Lowest level of a polyomino of 19 squares with repulsive walls

· · · · A ·
· · B C D ·
E F G H I J
K L M N O P
Q R · · S ·

In the union of these 19 unit squares, a particle has the energy ∫|∇ψ|² + ∮αψ², so that ∂ψ/∂n + αψ = 0 on the boundary. Here α = 5 on every wall. Bound the lowest eigenvalue λ, in the continuum. Where is the coarse lower bound's slack?

Bounds are rounded outwards (lower ones down, upper ones up). Gaps come from the printed bounds.

A constant ψ gives λ ≤ (5×24)/19 = 120/19. Along a straight run of squares, the energy per unit probability is at least the lowest level of an interval with the same length and end coefficients.

direction | runs | length | α at the ends | level ≥
along x | A, S | 1 | 5, 5 | 5.218
along x | BCD | 3 | 5, 5 | 0.856
along x | EFGHIJ, KLMNOP | 6 | 5, 5 | 0.241
along x | QR | 2 | 5, 5 | 1.726
along y | ADIOS | 5 | 5, 5 | 0.338
along y | BGM, CHN, EKQ, FLR | 3 | 5, 5 | 0.856
along y | JP | 2 | 5, 5 | 1.726

No square's two runs are cheaper than I's, so slicing gives λ ≥ 0.579.

From above, try a piecewise bilinear ψ with these corner values:

 ·  ·  ·  ·  0  0  ·
 ·  ·  0  4  3  1  ·
 0  2  6 19 18  5  0
 1  8 15 20 19 11  2
 1  7  4  4  4  3  0
 0  1  0  ·  0  0  ·

Summed over A to S, ∫|∇ψ|² = (34 + 1176 + 1356 + 1000 + 220 + 528 + 700 + 12 + 760 + 406 + 256 + 340 + 1156 + 1444 + 964 + 402 + 172 + 178 + 76)/6 = 5590/3 and ∫ψ² = (52 + 2460 + 5034 + 2110 + 376 + 2424 + 8434 + 13002 + 6694 + 928 + 778 + 2746 + 4732 + 5692 + 3550 + 768 + 262 + 412 + 148)/36 = 30301/18. The integral of ψ² is 124 where α = 5. So λ ≤ 44700/30301 ≤ 1.476.

Hersch's method gives each shared edge its own number p, and adds p∫ψ² over that edge to the energy on one side and −p∫ψ² on the other, which changes nothing in total. Each square then separates into intervals with these Robin coefficients at their ends (α at walls), and λ is at least the lowest square's level. The table gives each interval's two coefficients and its ground state, with rounded constants and coordinates measured within the square, and adds up the exact levels, each rounded down.

square | x ends: ground state | y ends: ground state | level ≥
A | (5, 5): sin(2.28x + 0.43) | (−2.02, 5): sinh(1.99(1−y) + 0.42) | 5.218 − 3.951 = 1.267
B | (5, −0.26): sin(1.12x + 0.22) | (−0.83, 5): sin(0.0915(1−y) + 0.018) | 1.259 + 0.008 = 1.267
C | (0.26, 0.23): cos(0.686x − 0.36) | (−0.49, 5): sin(0.892(1−y) + 0.18) | 0.470 + 0.795 = 1.265
D | (−0.23, 5): sin(1.15(1−x) + 0.23) | (−0.69, 2.02): sinh(0.210(1−y) + 0.10) | 1.316 − 0.045 = 1.271
E | (5, −0.8): sin(0.288x + 0.058) | (−0.3, 5): sin(1.09(1−y) + 0.21) | 0.083 + 1.182 = 1.265
F | (0.8, −0.72): sinh(0.695x + 1.3) | (0.01, 5): sin(1.32(1−y) + 0.26) | −0.484 + 1.742 = 1.258
G | (0.72, −0.2): cos(0.565x − 0.91) | (0.26, 0.83): cos(0.970y − 0.26) | 0.319 + 0.940 = 1.259
H | (0.2, 0.29): cos(0.685x − 0.28) | (0.36, 0.49): cos(0.889y − 0.38) | 0.468 + 0.789 = 1.257
I | (−0.29, 1.12): sin(0.627(1−x) + 0.51) | (0.29, 0.69): cos(0.936y − 0.30) | 0.393 + 0.875 = 1.268
J | (−1.12, 5): sinh(0.878(1−x) + 0.18) | (0.19, 5): sin(1.43(1−y) + 0.28) | −0.771 + 2.032 = 1.261
K | (5, −0.65): sin(0.664x + 0.13) | (0.61, 0.3): cos(0.909y − 0.59) | 0.440 + 0.827 = 1.267
L | (0.65, −0.11): cos(0.629x − 0.80) | (1.27, −0.01): cos(0.929y − 0.94) | 0.395 + 0.862 = 1.257
M | (0.11, −0.1): sinh(0.0316x + 0.30) | (5, −0.26): sin(1.12y + 0.22) | −0.001 + 1.259 = 1.258
N | (0.1, 0.1): cos(0.444x − 0.22) | (5, −0.36): sin(1.03y + 0.20) | 0.196 + 1.064 = 1.260
O | (−0.1, 0.88): cos(0.738x + 0.13) | (2.02, −0.29): sin(0.844y + 0.40) | 0.544 + 0.712 = 1.256
P | (−0.88, 5): sinh(0.344(1−x) + 0.069) | (5, −0.19): sin(1.18y + 0.23) | −0.119 + 1.391 = 1.272
Q | (5, −0.52): sin(0.855x + 0.17) | (5, −0.61): sin(0.729y + 0.14) | 0.731 + 0.532 = 1.263
R | (0.52, 5): sin(1.58(1−x) + 0.31) | (5, −1.27): sinh(1.10y + 0.22) | 2.502 − 1.217 = 1.285
S | (5, 5): sin(2.28x + 0.43) | (5, −2.02): sinh(1.99y + 0.42) | 5.218 − 3.951 = 1.267

Hence λ ≥ 1.256, set by O. Subdividing tightens this. Each row below uses the optimal p on its grid for the lower bound, and Rayleigh–Ritz with piecewise biquadratic functions for the upper one. Graded parts grow as 1:3:5:… from both ends.

parts per side | numbers p | functions | lower | upper | gap/upper | time
1 | 26 | 101 | 1.262 | 1.307 | 3.4% | 9 ms
2 equal | 128 | 353 | 1.284 | 1.302 | 1.4% | 20 ms
4 graded | 560 | 1313 | 1.2954 | 1.3006 | 0.40% | 60 ms
8 graded | 2336 | 5057 | 1.2990 | 1.3004 | 0.11% | 0.2 s
16 graded | 9536 | 19841 | 1.30000 | 1.30036 | 0.028% | 1.1 s

With undivided squares, the best p makes all 19 levels equal, and their Lagrange multipliers act as probabilities. On the best trial state the 19 inequalities have a total slack of 1.30036 − 1.262 ≈ 0.038. The shares, uncertified, are:

square | multiplier | trial probability | slack
H | 19.6% | 20.3% | 1.0%
G | 13.9% | 13.7% | 21.1%
I | 11.1% | 11.6% | 12.2%
N | 9.0% | 9.6% | 1.3%
M | 7.8% | 7.8% | 4.7%
C | 7.6% | 7.4% | 0.8%
O | 6.6% | 6.8% | 7.5%
L | 5.4% | 4.7% | 12.4%
F | 4.3% | 4.1% | 7.9%
D | 3.8% | 3.7% | 6.2%
B | 3.6% | 3.6% | 6.3%
J | 1.7% | 1.7% | 5.1%
P | 1.4% | 1.4% | 0.8%
K | 1.5% | 1.3% | 0.6%
E | 0.8% | 0.8% | 0.1%
R | 0.8% | 0.6% | 5.4%
S | 0.4% | 0.4% | 3.3%
Q | 0.5% | 0.3% | 0.2%
A | 0.2% | 0.2% | 3.1%